Is there a complete gap above band 1 of a base-centred orthorhombic lattice with space group Cmmm?

An atom in the infinite continuum has H = −∇² + V with

V = 1.5 cos z + 2 cos x cos y cos z.

The coordinates are the phases bᵢ·r of the conventional cell's reciprocal basis, so ∇² = ∂x² + 1.5∂y² + 2∂z², with energies in units of ħ²b₁²/2m. Reciprocal vectors G = (h, j, l) have integer entries with h + j even, and |G|² = h² + 1.5j² + 2l². Bound Δ = min E₂(k) − max E₁(k), over the whole Brillouin zone of the primitive cell.

Bounds are rounded outwards (lower ones down, upper ones up), and squared distances are rounded up. Percentages and bounds on Δ come from the printed numbers, unless marked “before rounding” or “by slope”.

Term by term, V ≥ v = −(1.5×1 + 2×1) = −3.5. Treated as separate oscillators (uncertified), the wells give Δ ≈ 1.8.

well at (in units of π) | per primitive cell | V | curvatures κ | quanta √(2κ) | lowest level
(0, 0, 1) | 1 | −3.50 | 2.00, 3.00, 7.00 | 2.00, 2.45, 3.74 | 0.60
(0, 1, 0) | 1 | −0.50 | 1.00, 2.00, 3.00 | 1.41, 2.00, 2.45 | 2.43

Symmetry and time reversal leave 1/8 of the zone, a polyhedron with corners Γ = (0, 0, 0), (0, 0, 1/2), (1, 0, 0), (1, 1/6, 0), (0, 5/6, 0), (1, 0, 1/2), (1, 1/6, 1/2) and (0, 5/6, 1/2), where |k|² ≤ 37/24. Plane waves up to a cutoff give upper bounds. On the rest H(k) ≥ d(G) = (|G| − |k|max)² − 3.5. If every d exceeds 1.7, subtracting Σ V|G⟩⟨G|V/(d − 1.7) over them (Schur) gives a lower matrix, whose levels below 1.7 are lower bounds at every k. Where a coarse search puts the edges, the two matrices give:

G² up to | waves | least d | E₁ at (1, 0, 1/2) | E₂ at (1/2, 1/2, 0)
8 | 29 | (√10 − 1.24)² − 3.5 ≈ 0.2 | ≤ 0.233, no lower bound | ≤ 0.320, no lower bound
14.5 | 73 | (√16 − 1.24)² − 3.5 ≈ 4.1 | [0.098, 0.121] | [0.2993, 0.3024]
24.5 | 159 | (√26 − 1.24)² − 3.5 ≈ 11.4 | [0.11246, 0.11285] | [0.301501, 0.301528]

With 159 waves, the symmetry points and corners (not all listed) show that Δ ≤ 0.302 − 0.112 = 0.19:

k | levels for V = 0 | E₁ | E₂
Γ | 0, 2 (×2) | [−0.635, −0.634] | [1.600, 1.601]
(0, 0, 1/2) | 1/2 (×2) | [−0.553, −0.552] | [0.998, 0.999]
(1/2, 1/2, 0) | 5/8 (×2) | [−0.250, −0.248] | [0.301, 0.302]
(1, 0, 0) | 1 (×2) | [0.069, 0.070] | [0.480, 0.481]
(1/2, 1/2, 1/2) | 9/8 (×4) | [−0.196, −0.195] | [0.455, 0.456]
(1, 0, 1/2) | 3/2 (×4) | [0.112, 0.113] | [0.578, 0.579]

In between, use that H(k) − |k|² is affine in k. Cut the domain into six cells and freeze the lowest state of each centre. Its energy is at least E₁ and convex in k, so the corners prove E₁ ≤ 0.566:

corners | top Ritz value there
Γ, (0, 0, 1/2), (1, 0, 1/2), (1, 1/6, 1/2) | −0.309, −0.468, 0.387, 0.422
Γ, (0, 0, 1/2), (1, 1/6, 1/2), (0, 5/6, 1/2) | −0.317, −0.474, 0.454, 0.435
Γ, (1, 0, 0), (1, 0, 1/2), (1, 1/6, 1/2) | −0.320, 0.304, 0.404, 0.430
Γ, (1, 0, 0), (1, 1/6, 0), (1, 1/6, 1/2) | −0.394, 0.227, 0.238, 0.554
Γ, (1, 1/6, 0), (0, 5/6, 0), (0, 5/6, 1/2) | −0.430, 0.326, 0.248, 0.566
Γ, (1, 1/6, 0), (1, 1/6, 1/2), (0, 5/6, 1/2) | −0.332, 0.346, 0.451, 0.482

For E₂, cut the domain afresh, and in each cell add to the lower matrix a large multiple of the projector on the centre's lowest state. That has rank one, so the least eigenvalue μ is still at most E₂. For any point c, μ − |k − c|² is concave in k, so its least value at the corners bounds the whole cell. With rounded entries this gives E₂ ≥ −0.103:

corners | μ there | c | squared distance to c | least difference
Γ, (0, 0, 1/2), (1, 0, 1/2), (1, 1/6, 1/2) | 1.493, 0.961, 0.384, 0.363 | (0.79, 0.13, 0.5) | 1.150, 0.650, 0.070, 0.047 | 0.311
Γ, (0, 0, 1/2), (1, 1/6, 1/2), (0, 5/6, 1/2) | 1.504, 0.961, 0.350, 0.596 | (0.57, 0.45, 0.5) | 1.129, 0.629, 0.306, 0.546 | 0.044
Γ, (1, 0, 0), (1, 0, 1/2), (1, 1/6, 1/2) | 1.489, 0.361, 0.442, 0.439 | (1, 0.07, 0.21) | 1.096, 0.096, 0.176, 0.183 | 0.256
Γ, (1, 0, 0), (1, 1/6, 0), (1, 1/6, 1/2) | 1.529, 0.359, 0.362, 0.442 | (1, 0.08, 0.21) | 1.098, 0.098, 0.100, 0.180 | 0.261
Γ, (1, 1/6, 0), (0, 5/6, 0), (0, 5/6, 1/2) | 1.551, 0.316, 0.494, 0.590 | (0.55, 0.46, 0.2) | 0.700, 0.412, 0.592, 0.692 | −0.102
Γ, (1, 1/6, 0), (1, 1/6, 1/2), (0, 5/6, 1/2) | 1.504, 0.336, 0.413, 0.566 | (0.55, 0.46, 0.22) | 0.717, 0.429, 0.489, 0.669 | −0.103

Conversely, E₁ ≥ 0.11246 at (1, 0, 1/2) and E₂ ≤ 0.301528 at (1/2, 1/2, 0), so Δ ≤ 0.189068. The slack is the distance to that, as a share of its size. Now bisect the worst cell repeatedly, each half keeping its parent's bound if that is better. Here the corner values and distances aren't rounded. For comparison, the last column uses only that √(E + 3.5) has slope at most 1 in k, with at least as many cells.

cells | max E₁ ≤ | min E₂ ≥ | Δ ≥ | slack | time | Δ ≥, by slope
6 + 6 | 0.566 | −0.098 | −0.664 | 451% | 0.2 s | −6.024
8 + 8 | 0.482 | −0.019 | −0.501 | 365% | 0.3 s | −5.419
40 + 40 | 0.301 | 0.227 | −0.074 | 139% | 1.3 s | −2.759
200 + 200 | 0.157 | 0.296 | 0.139 | 26% | 5.6 s | −1.308
800 + 800 | 0.1137 | 0.3015 | 0.1878 | 0.67% | 23 s | −0.574

So 0.1878 ≤ Δ ≤ 0.189068, and the gap is complete. Before rounding, the cutoff's uncertainty in the two levels behind the upper bound makes up 33% of this interval. Discarding the cells whose bounds rule them out puts the maximum within 0.41 of (1, 0, 1/2) and the minimum within 0.031 of (1/2, 1/2, 0), up to symmetry, so the gap is indirect. The oscillator estimate is about 9.5 to 9.6 times the gap.

The same proof at other depths gives:

V scaled by | max E₁ | min E₂ | Δ
0.25 | [1.263, 1.285] | [0.595, 0.605] | [−0.690, −0.658]
0.5 | [0.936, 0.957] | [0.536, 0.544] | [−0.421, −0.392]
0.75 | [0.546, 0.582] | [0.437, 0.443] | [−0.145, −0.103]
1 | [0.11246, 0.1137] | [0.3015, 0.301528] | [0.1878, 0.189068]

The gap opens between 0.75 and 1 times this depth.